Heisenberg network of six spins with a staggered mode

With Pauli matrices X, Y, Z, and no cut-off on the quanta, whose energy is the unit,
H = h + a†a + gV(a + a†), g = 0.3,
h = X₁X₂ + Y₁Y₂ + Z₁Z₂ + X₂X₃ + Y₂Y₃ + Z₂Z₃ + X₂X₄ + Y₂Y₄ + Z₂Z₄ + X₂X₆ + Y₂Y₆ + Z₂Z₆ + X₃X₄ + Y₃Y₄ + Z₃Z₄ + X₄X₅ + Y₄Y₅ + Z₄Z₅ + X₅X₆ + Y₅Y₆ + Z₅Z₆,
V = Z₁ − Z₂ + Z₃ + Z₄ − Z₅ + Z₆.
Enclose the lowest energy E.

Bounds are rounded outwards (lower ones down, upper ones up). Gaps come from the printed numbers.

h has the lowest level −9.933. With |A|² = A†A, dropping |a + gV|² leaves h − 0.09V² ≥ −11.134, where
V² = 6 − 2(Z₁Z₂ − Z₁Z₃ − Z₁Z₄ + Z₁Z₅ − Z₁Z₆ + Z₂Z₃ + Z₂Z₄ − Z₂Z₅ + Z₂Z₆ − Z₃Z₄ + Z₃Z₅ − Z₃Z₆ + Z₄Z₅ − Z₄Z₆ + Z₅Z₆).
The bound ignores the commutators
C = [h, V] = 4i(X₁Y₂ − Y₁X₂ − X₂Y₃ + Y₂X₃ − X₂Y₄ + Y₂X₄ − X₂Y₆ + Y₂X₆ + X₄Y₅ − Y₄X₅ − X₅Y₆ + Y₅X₆),
D = [V, C] = −16(X₁X₂ + Y₁Y₂ + X₂X₃ + Y₂Y₃ + X₂X₄ + Y₂Y₄ + X₂X₆ + Y₂Y₆ + X₄X₅ + Y₄Y₅ + X₅X₆ + Y₅Y₆),
C†C = 192 − 32(Z₁Z₂ − X₁X₃ − Y₁Y₃ − X₁X₄ − Y₁Y₄ − X₁X₆ − Y₁Y₆ + Z₂Z₃ + Z₂Z₄ + Z₂Z₆ − X₃X₄ − Y₃Y₄ − X₃X₆ − Y₃Y₆ + Z₄Z₅ + Z₅Z₆) + 64(X₂X₅ + Y₂Y₅ + X₄X₆ + Y₄Y₆) + 32(X₁Y₂X₄Y₅ − X₁Y₂Y₄X₅ − Y₁X₂X₄Y₅ + Y₁X₂Y₄X₅ − X₁Y₂X₅Y₆ + X₁Y₂Y₅X₆ + Y₁X₂X₅Y₆ − Y₁X₂Y₅X₆ − X₂Y₃X₄Y₅ + X₂Y₃Y₄X₅ + Y₂X₃X₄Y₅ − Y₂X₃Y₄X₅ + X₂Y₃X₅Y₆ − X₂Y₃Y₅X₆ − Y₂X₃X₅Y₆ + Y₂X₃Y₅X₆ − X₂X₄Y₅Y₆ − X₂Y₄Y₅X₆ − Y₂X₄X₅Y₆ − Y₂Y₄X₅X₆) + 64(X₂Y₄X₅Y₆ + Y₂X₄Y₅X₆).

Eigenstates have ⟨[H, Va]⟩ = ⟨(C − V)a − gV²⟩ = 0. Adding cg times this and its adjoint turns the square into |a + g(1 − c)V − gcC|², and leaves h − g²[(1 + c²)V² − c(1 − c)D + c²C†C]. Its lowest level, a lower bound on E for any c, is at least −10.950 at c = 0.03, −10.869 at 0.05, −10.817 at 0.1, −11.001 at 0.15 and −11.467 at 0.2 (near the best of eleven values tried, 30 ms in all). For c = 0.1 the operator is
h − 0.0909V² + 0.0081D − 0.0009C†C.

The adiabatic bound works with the coordinate q = (a + a†)/2 instead. The zero-point energy of an oscillator of frequency κ gives a†a ≥ (1 − κ²)q² − (1 − κ)/2, and what is left can be minimized at each q. The lowest level of h + 0.6qV is concave in q, so it lies above its chords, and its slope is at most 3.6 in size. At q = 0, ±0.4, …, ±2.4 it is at least −9.934, −10.148, −10.978, −12.066, −13.228, −14.442, −15.695. With κ = 0.1 the worst piece is −8.58 − 2.905q + 0.99q² − 0.45, at q ≈ 1.467, so E ≥ −11.162. A finer and wider grid gives −11.155 at κ = 0.1, and a coherent state at q = 1.5 gives E ≤ −10.681.

Ritz gives −10.152 with 1 quantum, −10.230 with 2, −10.591 with 4 and −10.7238 with 8. From below, E ≥ x if every 64×64 pivot Fₙ = h + n − x − (n + 1)g²VFₙ₊₁⁻¹V is positive, where a completed square shows Fₙ ≥ n/2 for large n. With that and Ritz at 26 quanta, E is in [−10.7270737, −10.7270736] (0.2 s). Relative to the shift from h's level (≈ 0.794) the gaps are 51% (square), 11% (commutator) and 54% (adiabatic).

uncertified means | h | V² | D | C†C
lowest level at c = 0 | −8.85 | 25.39 | 81.97 | 320.08
at c = 0.1 | −8.64 | 27.30 | 75.06 | 340.45
Ritz state, with ⟨a†a⟩ ≈ 2.1 | −8.56 | 27.55 | 74.00 | 353.39

As g varies, with the lower bounds on the left:
g | square | commutator (c) | adiabatic (κ) | E | coherent state
0.075 | −9.990 | −9.961 (0.15) | −9.964 (0.94) | [−9.948, −9.947] | −9.933
0.15 | −10.161 | −10.048 (0.15) | −10.059 (0.75) | [−9.995, −9.994] | −9.933
0.225 | −10.454 | −10.202 (0.15) | −10.292 (0.3) | [−10.083, −10.082] | −9.933
0.3 | −11.134 | −10.817 (0.1) | −11.155 (0.1) | [−10.728, −10.727] | −10.681
0.45 | −14.316 | −13.949 (0.05) | −14.349 (0.05) | [−13.881, −13.880] | −13.857
0.6 | −19.377 | −19.075 (0.03) | −19.508 (0) | [−19.020, −19.019] | −19.007